Density-matrix bounds for the nitrite ion (NO₂⁻) as its N–O bonds stretch, (6e, 6o)

The model geometry is C2v, with these bond lengths in Å: each N–O 1.25. Angle: O1–N–O2 117°. From there N–O1 and N–O2 are set to r = 1.1, 1.25, 1.5, 1.8, 2.1, 2.5 and 3.1 Å, the pieces moving rigidly. At each point H is the Coulomb Hamiltonian of 6 electrons in the 6 natural orbitals of a ¹A₁ CASSCF/cc-pVDZ solution, with 9 inner orbitals (5 a₁, 1 b₁, 3 b₂) kept full. This finite model is defined by its integrals in double precision, and its lower bounds say nothing about the continuum.

Orbitals at 1.25 Å (C2v labels; main atomic weights):
1 (a₁): σ(N–O); O 2p 50%, N 2p 42%
2 (b₂): σ(N–O); O 2p 61%, N 2p 36%
3 (a₂): nonbonding π; O 2p 99%
4 (b₁): π*(N–O); N 2p 48%, O 2p 43%
5 (a₁): σ*(N–O); O 2p 37%, N 2s 25%, N 2p 25%
6 (b₂): σ*(N–O); N 2p 50%, O 2p 32%

E(r) is H's lowest singlet eigenvalue, in millihartree (mEh) from −204.072 hartree. The correlation energy will mean its depth below the restricted Hartree–Fock solution of H that is reached from Φ, the closed-shell determinant of these orbitals with most weight in that state. How do the lower bounds hold up along this path, and do MP2 or coupled cluster fall below them?

Energy bounds are rounded outwards (lower ones down, upper ones up), and MP2, CCSD and CCSD(T) energies towards E. The bounds' gaps, and the percentages that follow, come from the printed numbers.

⟨H⟩ is linear in the one- and two-electron density matrices (the moments), so its minimum under conditions that every state obeys is a lower bound, here certified in interval arithmetic. The minimizing moments are called the optimum. With annihilators a, occupations n = a†a and their total N, ⟨B†B⟩ ≥ 0 for any linear combination B of monomials aa (D), a†a† (Q) or a†a (G). For aaa (T1) or a†aa (T2), the three-electron terms cancel in ⟨B†B + BB†⟩ ≥ 0. The moments are spin-invariant, and obey the sum rules ⟨X(N − 6)⟩ = ⟨XS_z⟩ = 0 for X = 1 or a†a.

Full CI gives the trial state Ψ (¹A₁), which is numerically exact, so the gaps below are the lower bounds' own slack.
r | natural occupations | weight of Φ | correlation energy | E ≤
1.1 Å | 1.99 1.99 1.96 0.04 0.01 0.01 | 0.97 | 72.6 | −9.197
1.25 Å | 1.98 1.97 1.94 0.06 0.03 0.02 | 0.94 | 100 | −100.541
1.5 Å | 1.94 1.93 1.86 0.14 0.08 0.05 | 0.87 | 164 | −15.79
1.8 Å | 1.86 1.84 1.23 0.77 0.17 0.13 | 0.52 | 376 | 99.55
2.1 Å | 1.74 1.69 1.05 0.95 0.31 0.26 | 0.37 | 489 | 154.87
2.5 Å | 1.49 1.41 1.01 0.99 0.59 0.51 | 0.22 | 609 | 199.6
3.1 Å | 1.17 1.12 1.00 1.00 0.89 0.83 | 0.09 | 741 | 221.3

Lower bounds, with each gap as a share of the correlation energy:
r | DQ | DQG | DQG+T1 | DQG+T1+T2
1.1 Å | −197.9 (260%) | −13.57 (6.0%) | −10.207 (1.4%) | −9.353 (0.21%)
1.25 Å | −386 (285%) | −107.06 (6.5%) | −102.84 (2.3%) | −101.026 (0.49%)
1.5 Å | −531 (314%) | −30.05 (8.7%) | −23.83 (4.9%) | −18.17 (1.5%)
1.8 Å | −954 (280%) | 80.76 (5.0%) | 90.17 (2.5%) | 97.35 (0.59%)
2.1 Å | −1164 (270%) | 128.3 (5.4%) | 140.53 (2.9%) | 151.34 (0.72%)
2.5 Å | −1272 (242%) | 164.3 (5.8%) | 173.7 (4.3%) | 179.3 (3.3%)
3.1 Å | −1341 (211%) | 184.9 (4.9%) | 187.1 (4.6%) | 188.3 (4.5%)
mean seconds | 0.04 | 0.07 | 0.1 | 0.4

Next is the DQG optimum, uncertified. An eigenvalue is the least value of a condition's mean square over B with coefficients of norm 1 (– if above −10⁻⁵). At 3.1 Å another singlet is so close that the optimum may resemble a mixture of states.
r | DQG gap | largest difference from Ψ's occupations | T1 eigenvalue | T2 eigenvalue | gap closed by T1
1.1 Å | 4.373 | 0.0024 | −0.0028 | −0.0044 | 77%
1.25 Å | 6.519 | 0.0050 | −0.0066 | −0.0090 | 65%
1.5 Å | 14.26 | 0.018 | −0.018 | −0.025 | 44%
1.8 Å | 18.79 | 0.077 | −0.029 | −0.049 | 50%
2.1 Å | 26.57 | 0.080 | −0.058 | −0.094 | 46%
2.5 Å | 35.3 | 0.075 | −0.10 | −0.14 | 27%
3.1 Å | 36.4 | 0.12 | −0.14 | −0.22 | 6.0%

At 1.25 Å, Ψ has the leading weights |222000⟩ 0.944, |220200⟩ 0.025, |211110⟩ 0.0084 (digits are occupations of that point's natural orbitals, in order). The DQG optimum violates T1, for example on orbitals 1, 2 [σ(N–O)] and 5, 6 [σ*(N–O)]. Take B₁ = a₅↓a₅↑a₁↑ and B₂ = a₆↓a₅↑a₂↑ (braces are anticommutators).
rounded mean of | Ψ | DQG
{B₁†, B₁} = n₁↑n₅↑n₅↓ + (1−n₁↑)(1−n₅↑)(1−n₅↓) = 1 − n₁↑ − n₅↑ − n₅↓ + n₁↑n₅↑ + n₁↑n₅↓ + n₅↑n₅↓ | 0.0047 | 0.0011
{B₂†, B₂} = n₂↑n₅↑n₆↓ + (1−n₂↑)(1−n₅↑)(1−n₆↓) | 0.0049 | −0.0004
{B₁†, B₂} = [n₅↑ + (1−n₅↑)]a†₁↑a†₅↓a₆↓a₂↑ = a†₁↑a†₅↓a₆↓a₂↑ | −0.0034 | −0.0029
The last column's −0.0004 for B₂ is already impossible, and the cross term makes it worse. For B = B₁ + B₂, ⟨B†B + BB†⟩ = 0.0011 − 0.0004 − 2×0.0029 = −0.0051, against 0.0028 in Ψ. Alone, this 2×2 block gives E ≥ −106.89, closing 2.6% of the gap.

That optimum also violates T2, for example on orbitals 1 [σ(N–O)], 3 [nonbonding π], 4 [π*(N–O)] and 6 [σ*(N–O)]. Take B₁ = a†₄↓a₄↑a₁↓ and B₂ = a†₆↑a₄↑a₃↑.
rounded mean of | Ψ | DQG
{B₁†, B₁} = n₁↓n₄↑(1−n₄↓) + (1−n₁↓)(1−n₄↑)n₄↓ = n₄↓ + n₁↓n₄↑ − n₁↓n₄↓ − n₄↑n₄↓ | 0.0059 | 0.0057
{B₂†, B₂} = n₃↑n₄↑(1−n₆↑) + (1−n₃↑)(1−n₄↑)n₆↑ | 0.0004 | 0.0000
{B₁†, B₂} = −[n₄↑ + (1−n₄↑)]a†₁↓a†₆↑a₄↓a₃↑ = −a†₁↓a†₆↑a₄↓a₃↑ | 0.0003 | 0.0051
In the last column B₂ has a mean square of about zero, which by Cauchy–Schwarz leaves no room for such a cross term. For B = B₁ − B₂, ⟨B†B + BB†⟩ = 0.0057 + 0.0000 − 2×0.0051 = −0.0045, against 0.0057 in Ψ. Alone, this 2×2 block gives E ≥ −106.91, closing 2.3% of the gap.

At 3.1 Å, where the DQG gap is largest in mEh, Ψ has the leading weights |222000⟩ 0.086, |220200⟩ 0.086, |121110⟩ 0.081. The DQG optimum violates T1, for example on orbitals 2 [σ(N–O)], 3 [nonbonding π] and 5 [σ*(N–O)]. For B = a₅↑a₃↑a₂↑, {B†, B} = n₂↑n₃↑n₅↑ + (1−n₂↑)(1−n₃↑)(1−n₅↑) = 1 − n₂↑ − n₃↑ − n₅↑ + n₂↑n₃↑ + n₂↑n₅↑ + n₃↑n₅↑ has the mean 0.081 in Ψ, but −0.070 in that optimum. Alone, this inequality gains next to nothing.

That optimum also violates T2, for example on orbitals 1 [σ(N–O)], 3 [nonbonding π] and 6 [σ*(N–O)]. For B = a†₃↑a₆↑a₁↑, {B†, B} = n₁↑(1−n₃↑)n₆↑ + (1−n₁↑)n₃↑(1−n₆↑) = n₃↑ − n₁↑n₃↑ + n₁↑n₆↑ − n₃↑n₆↑ has the mean 0.234 in Ψ, but −0.075 in that optimum. Alone, this inequality gains next to nothing.

MP2, CCSD (iterated from the CISD amplitudes) and CCSD(T) are floating-point values for the same H, on the restricted Hartree–Fock solution that Φ relaxes to. A value below a lower bound is marked with the first rung that shows it. A – means that the method was not run, the reference being too poor, or did not converge. Unmarked values lie above E.
r | HOMO–LUMO gap (hartree) | MP2 | CCSD | CCSD(T)
1.1 Å | 0.86 | 4.8 | −8.92 | −9.069
1.25 Å | 0.69 | −80.9 | −99.68 | −100.16
1.5 Å | 0.49 | 12.2 | −11.8 | −13.97
1.8 Å | 0.23 | 68.7 < DQG | 100.30 | 97.3 < DQG+T1+T2
2.1 Å | 0.16 | −3.1 < DQG | 141.2 < DQG+T1+T2 | 133.5 < DQG+T1
2.5 Å | 0.13 | −143.9 < DQG | 136.1 < DQG | 88.8 < DQG
3.1 Å | 0.07 | −900.3 < DQG | – | –
MP2 is below this H's exact energy at 1.8 Å, 2.1 Å, 2.5 Å and 3.1 Å, at 3.1 Å by at least 188.3 − (−900.3) = 1088.6 mEh (147% of the correlation energy). CCSD(T) is below this H's exact energy at 1.8 Å, 2.1 Å and 2.5 Å, at 2.5 Å by at least 179.3 − 88.8 = 90.5 mEh (15% of the correlation energy). CCSD is below this H's exact energy at 2.1 Å and 2.5 Å, at 2.5 Å by at least 179.3 − 136.1 = 43.2 mEh (7.1% of the correlation energy).

One point's lower bound and another's upper bound enclose E(3.1 Å) − E(1.25 Å), which the trial energies put at 321.841.
conditions | at least | at most | width over that
DQG | 184.9 − (−100.541) = 285.441 | 221.3 − (−107.06) = 328.36 | 13%
DQG+T1 | 187.1 − (−100.541) = 287.641 | 221.3 − (−102.84) = 324.14 | 11%
DQG+T1+T2 | 188.3 − (−100.541) = 288.841 | 221.3 − (−101.026) = 322.326 | 10%
DQG proves that 1.25 Å is the lowest of these points in this orbital space, whereas DQ cannot rule out 1.1 Å, 1.5 Å, 1.8 Å, 2.1 Å, 2.5 Å or 3.1 Å.